Rydberg blockade on a king's graph with vacancies (15 atoms), at detuning Δ = 2

15 atoms sit on a square grid of spacing 1 (dots are empty):
  1  .  2  .  3
  4  5  6  7  8
  9 10 11 12 13
 14 15  .  .  .
A radius of 1.6 blockades 34 pairs. No such pair may be doubly excited. In units of half the Rabi frequency, H = −Σ σˣᵢ − Δk on the allowed configurations, where k counts excited atoms and Δ = 2. Bound the lowest energy E₀.

Bounds, including those on Hψ/ψ, ⟨k⟩ and the cliques' levels, are rounded outwards (lower ones down, upper ones up). Widths come from the printed bounds.

Keeping the blockade only inside the cliques {1,4,5}, {2}, {3}, {6,7,11,12}, {8,13}, {9,10,14,15} enlarges the space, which can only lower the energy. Each clique is then a superatom whose drive grows as √size, with lowest level −(2 + √(4 + 4×4))/2 > −3.237, −(2 + √(4 + 4×3))/2 = −3, −(2 + √(4 + 4×2))/2 > −2.733 and −(2 + √(4 + 4×1))/2 > −2.415, so E₀ ≥ −2×3.237 − 3 − 2.733 − 2×2.415 = −17.037.

Off-diagonal elements are ≤ 0, so E₀ ≥ min Hψ/ψ for any ψ > 0 (Barta). The N(k) configurations with k excitations leave at most F(k) atoms free to be excited. Take ψ = 1.15ᵏ. Then Hψ/ψ (last column) is lowest for an excited set that leaves the most free:
k | N | such a set | its free atoms | F | −k/1.15 − 2k − 1.15F ≥
0 | 1 | {} | {1…15} | 15 | −17.25
1 | 15 | {1} | {2,3,6…15} | 12 | −16.67
2 | 71 | {3,13} | {1,2,4,5,6,9,10,11,14,15} | 10 | −17.24
3 | 130 | {1,2,3} | {9…15} | 7 | −16.66
4 | 101 | {1,2,3,13} | {9,10,11,14,15} | 5 | −17.23
5 | 33 | {1,2,3,11,13} | {9,14} | 2 | −16.65
6 | 3 | {1,2,3,9,11,13} | {} | 0 | −17.22
So this ψ gives E₀ ≥ −17.25. From above, ψ = 2.5ᵏ weights the rows by N×6.25ᵏ ≈ 1, 93.8, 2773, 31,738, 154,114, 314,713, 178,814. The unrounded weights give ⟨k⟩ ≥ 4.930, so E₀ ≤ −(2 + 2/2.5)⟨k⟩ ≤ −13.80.

Now let ψ be any function of k. Barta gives E₀ ≥ −16.94 if every ratio r(k) = ψ(k+1)/ψ(k) has F(k)r(k) ≤ 16.94 − 2k − k/r(k−1). Rounding each down:
  r(0) = 16.94/15 → 1.129
  r(1) = (16.94 − 2 − 1/1.129)/12 → 1.171
  r(2) = (16.94 − 4 − 2/1.171)/10 → 1.123
  r(3) = (16.94 − 6 − 3/1.123)/7 → 1.181
  r(4) = (16.94 − 8 − 4/1.181)/5 → 1.11
  r(5) = (16.94 − 10 − 5/1.11)/2 → 1.217
and finally 16.94 − 12 − 6/1.217 ≈ 0.0098 ≥ 0. This is a tridiagonal eigenproblem with squared off-diagonals (k+1)F(k) = 15, 24, 30, 28, 25, 12. Rayleigh's upper bound replaces F(k) by its mean (k+1)N(k+1)/N(k), giving 15, 2²×71/15 ≈ 18.9, 3²×130/71 ≈ 16.5, 4²×101/130 ≈ 12.4, 5²×33/101 ≈ 8.17, 6²×3/33 ≈ 3.27.

Or each excited atom brings its own factor:
atoms | neighbours | factor | true occupation ≈
1 | 1: {4,5} | 1.35 | 0.60
3 | 3: {7,8} | 2 | 0.85
2 | 2: {5,6,7} | 1.85 | 0.84
13 | 13: {7,8,12} | 1.92 | 0.83
14 | 14: {9,10,15} | 1.26 | 0.57
4 | 4: {1,5,9,10} | 1.35 | 0.20
8 | 8: {3,7,12,13} | 0.33 | 0.003
15 | 15: {9,10,11,14} | 0.55 | 0.01
9 | 9: {4,5,10,14,15} | 1.26 | 0.21
12 | 12: {6,7,8,11,13} | 0.54 | 0.005
6 | 6: {2,5,7,10,11,12} | 0.48 | 0.004
11 | 11: {5,6,7,10,12,15} | 1.78 | 0.81
5 | 5: {1,2,4,6,9,10,11} | 0.28 | 0.0002
7 | 7: {2,3,6,8,11,12,13} | 0.23 | <0.0001
10 | 10: {4,5,6,9,11,14,15} | 0.49 | 0.004
Of the 354 configurations, none is worse than the first of these three:
  {3,5,12,15} excited, none free: −8 − 1/2 − 1/0.28 − 1/0.54 − 1/0.55 ≥ −15.742
  {5,7,15} excited, none free: −6 − 1/0.28 − 1/0.23 − 1/0.55 ≥ −15.738
  {8} excited, {1,2,4,5,6,9,10,11,14,15} free: −2 − 1/0.33 − 2×1.35 − 1.85 − 0.28 − 0.48 − 2×1.26 − 0.49 − 1.78 − 0.55 ≥ −15.681
So E₀ ≥ −15.742, against −17.25 with one factor.

Barta's and Rayleigh's bounds, each optimized separately, with parameters counted after symmetry and widths relative to the 3.0049 that driving provably gains below −12:
  ψ(k), from the two tridiagonal eigenvalues (6 parameters): [−16.9366, −13.8928], 101%
  a factor per excited atom (15 parameters): [−15.6629, −14.9815], 23%
  × a function of k (20 parameters): [−15.3819, −14.9830], 13%
  × a factor per free atom (31 parameters, 0.2 s): [−15.0669, −15.0029], 2.1%
  × pair factors at distance 2 in the blockade graph (63 parameters, 0.6 s): [−15.0492, −15.0033], 1.5%
  eigenvector (all 354 configurations): [−15.0050, −15.0049]

Elsewhere ψ(k) gives [−3.26, −2.97] at Δ = −4, [−9.33, −7.10] at Δ = 0 and [−120.61, −120.16] at Δ = 20. For large Δ the ends approach −6Δ − 12/Δ and −6Δ − 3.27/Δ.